A Robin wall in a linear potential

(a) A particle on x > 0, with ψ′(0) = −(1/4)ψ(0), has H = −d²/dx² + V with V = x (ħ²/2m = 1). Enclose its lowest energy E₀.
(b) As in (a), with V = 4x.
(c) As in (a), with V = 9x.

Bounds are rounded outwards (lower ones down, upper ones up). Gaps and percentages come from the rounded numbers as printed.

(a) The energy is ∫(ψ′² + Vψ²) − (1/4)ψ(0)². Completing the square with any W gives ∫((ψ′ + Wψ)² + Uψ²), with U = V + W′ − W², plus a boundary term. The boundary term is (W(0) − 1/4)ψ(0)², so W(0) = 1/4 gives E₀ ≥ inf U.

For W = 1/4, U = x − 1/16, and
  U + 1/16 = x ≥ 0
so E₀ ≥ −1/16 > −0.063.

With W = 1/4 + ax/(x + 2), inf U is largest near a = 1.66. For W = 1/4 + 5x/(3(x + 2)), U = x + 10/(3(x + 2)²) − (23x + 6)²/(144(x + 2)²), and
  (x + 2)²(U − 11/16) = x³ − 13x²/36 − 2x/3 + 1/3 = (x − 1/2)²(x + 1/12) + (5/9)(x − 3/4)² ≥ 0
so E₀ ≥ 11/16 > 0.687.

Upper bound. In this form of the energy a trial state needs no condition at 0. Take ψ = (1 + 6x/5)φ with φ = e^(−7x/5), so that ψ′/φ = −42x/25 − 1/5. Averaging over the normalized φ², ⟨xⁿ⁺¹⟩/⟨xⁿ⟩ = 5(n + 1)/14, so ⟨x⟩ = 5/14, ⟨x²⟩ = 25/98 and ⟨x³⟩ = 375/1372. Then
  norm = ⟨36x²/25 + 12x/5 + 1⟩ = 18/49 + 6/7 + 1 = 109/49
  kinetic = ⟨1764x²/625 + 84x/125 + 1/25⟩ = 18/25 + 6/25 + 1/25 = 1
  potential = ⟨36x³/25 + 12x²/5 + x⟩ = 135/343 + 30/49 + 5/14 = 935/686
Also ψ(0)²/∫φ² = 14/5, so E₀ ≤ (1 + 935/686 − 7/10)/(109/49) = 2852/3815 < 0.748.

So 0.687 ≤ E₀ ≤ 0.748, a gap of 7.6% of the height above the sum of min V and the bare contact level (0.804). Numerically (uncertified) E₀ ≈ 0.7417. On the same scale the lower bounds −0.063 and 0.687 miss it by 100% and 6.8%, and the upper by 0.78%.

(b) The boundary term is (W(0) − 1/4)ψ(0)², so W(0) = 1/4 gives E₀ ≥ inf U.

For W = 1/4, U = 4x − 1/16, and
  U + 1/16 = 4x ≥ 0
so E₀ ≥ −1/16 = −0.0625.

With W = 1/4 + ax/(x + 2), inf U is largest near a = 4.32. For W = 1/4 + 69x/(16(x + 2)), U = 4x + 69/(8(x + 2)²) − (73x + 8)²/(256(x + 2)²), and
  (x + 2)²(U − 67/32) = 4x³ − 1769x²/256 + 49x/16 = 4x(x − 7/8)² + 23x²/256 ≥ 0
so E₀ ≥ 67/32 > 2.0937.

Upper bound. Take ψ = (1 + 7x/3)φ with φ = e^(−7x/3), so that ψ′/φ = −49x/9. Averaging over the normalized φ², ⟨xⁿ⁺¹⟩/⟨xⁿ⟩ = 3(n + 1)/14, so ⟨x⟩ = 3/14, ⟨x²⟩ = 9/98 and ⟨x³⟩ = 81/1372. Then
  norm = ⟨49x²/9 + 14x/3 + 1⟩ = 1/2 + 1 + 1 = 5/2
  kinetic = ⟨2401x²/81⟩ = 49/18
  potential = ⟨196x³/9 + 56x²/3 + 4x⟩ = 9/7 + 12/7 + 6/7 = 27/7
Also ψ(0)²/∫φ² = 14/3, so E₀ ≤ (49/18 + 27/7 − 7/6)/(5/2) = 682/315 < 2.1651.

Take ψ = (1 + 8x/3 + 10x²/3)φ with φ = e^(−3x), so that ψ′/φ = −10x² − 4x/3 − 1/3. Averaging over the normalized φ², ⟨xⁿ⁺¹⟩/⟨xⁿ⟩ = (n + 1)/6, so ⟨x⟩ = 1/6, ⟨x²⟩ = 1/18, ⟨x³⟩ = 1/36, ⟨x⁴⟩ = 1/54 and ⟨x⁵⟩ = 5/324. Then
  norm = ⟨100x⁴/9 + 160x³/9 + 124x²/9 + 16x/3 + 1⟩ = 50/243 + 40/81 + 62/81 + 8/9 + 1 = 815/243
  kinetic = ⟨100x⁴ + 80x³/3 + 76x²/9 + 8x/9 + 1/9⟩ = 50/27 + 20/27 + 38/81 + 4/27 + 1/9 = 269/81
  potential = ⟨400x⁵/9 + 640x⁴/9 + 496x³/9 + 64x²/3 + 4x⟩ = 500/729 + 320/243 + 124/81 + 32/27 + 2/3 = 3926/729
Also ψ(0)²/∫φ² = 6, so E₀ ≤ (269/81 + 3926/729 − 3/2)/(815/243) = 10507/4890 < 2.1487.

So 2.0937 ≤ E₀ ≤ 2.1487, a gap of 2.5% of the height above the sum of min V and the bare contact level (2.21). Numerically (uncertified) E₀ ≈ 2.14678. On the same scale the lower bounds −0.0625 and 2.0937 miss it by 100% and 2.4%, and the upper bounds 2.1651 and 2.1487 by 0.83% and 0.087%.

(c) The boundary term is (W(0) − 1/4)ψ(0)², so W(0) = 1/4 gives E₀ ≥ inf U.

For W = 1/4, U = 9x − 1/16, and
  U + 1/8 = 9x + 1/16 ≥ 0
so E₀ ≥ −1/8 > −0.13.

With W = 1/4 + ax/(x + 2), inf U is largest near a = 7.18. For W = 1/4 + 57x/(8(x + 2)), U = 9x + 57/(4(x + 2)²) − (59x + 4)²/(64(x + 2)²), and
  (x + 2)²(U − 7/2) = 9x³ − 1401x²/64 + 117x/8 = 9x(x − 5/4)² + 39x²/64 + 9x/16 ≥ 0
so E₀ ≥ 7/2 = 3.5.

Upper bound. Take ψ = (1 + 3x)φ with φ = e^(−3x), so that ψ′/φ = −9x. Averaging over the normalized φ², ⟨xⁿ⁺¹⟩/⟨xⁿ⟩ = (n + 1)/6, so ⟨x⟩ = 1/6, ⟨x²⟩ = 1/18 and ⟨x³⟩ = 1/36. Then
  norm = ⟨9x² + 6x + 1⟩ = 1/2 + 1 + 1 = 5/2
  kinetic = ⟨81x²⟩ = 9/2
  potential = ⟨81x³ + 54x² + 9x⟩ = 9/4 + 3 + 3/2 = 27/4
Also ψ(0)²/∫φ² = 6, so E₀ ≤ (9/2 + 27/4 − 3/2)/(5/2) = 39/10 = 3.9.

So 3.50 ≤ E₀ ≤ 3.90, a gap of 10% of the height above the sum of min V and the bare contact level (3.93). Numerically (uncertified) E₀ ≈ 3.867. On the same scale the lower bounds −0.13 and 3.50 miss it by 102% and 9.3%, and the upper by 0.84%.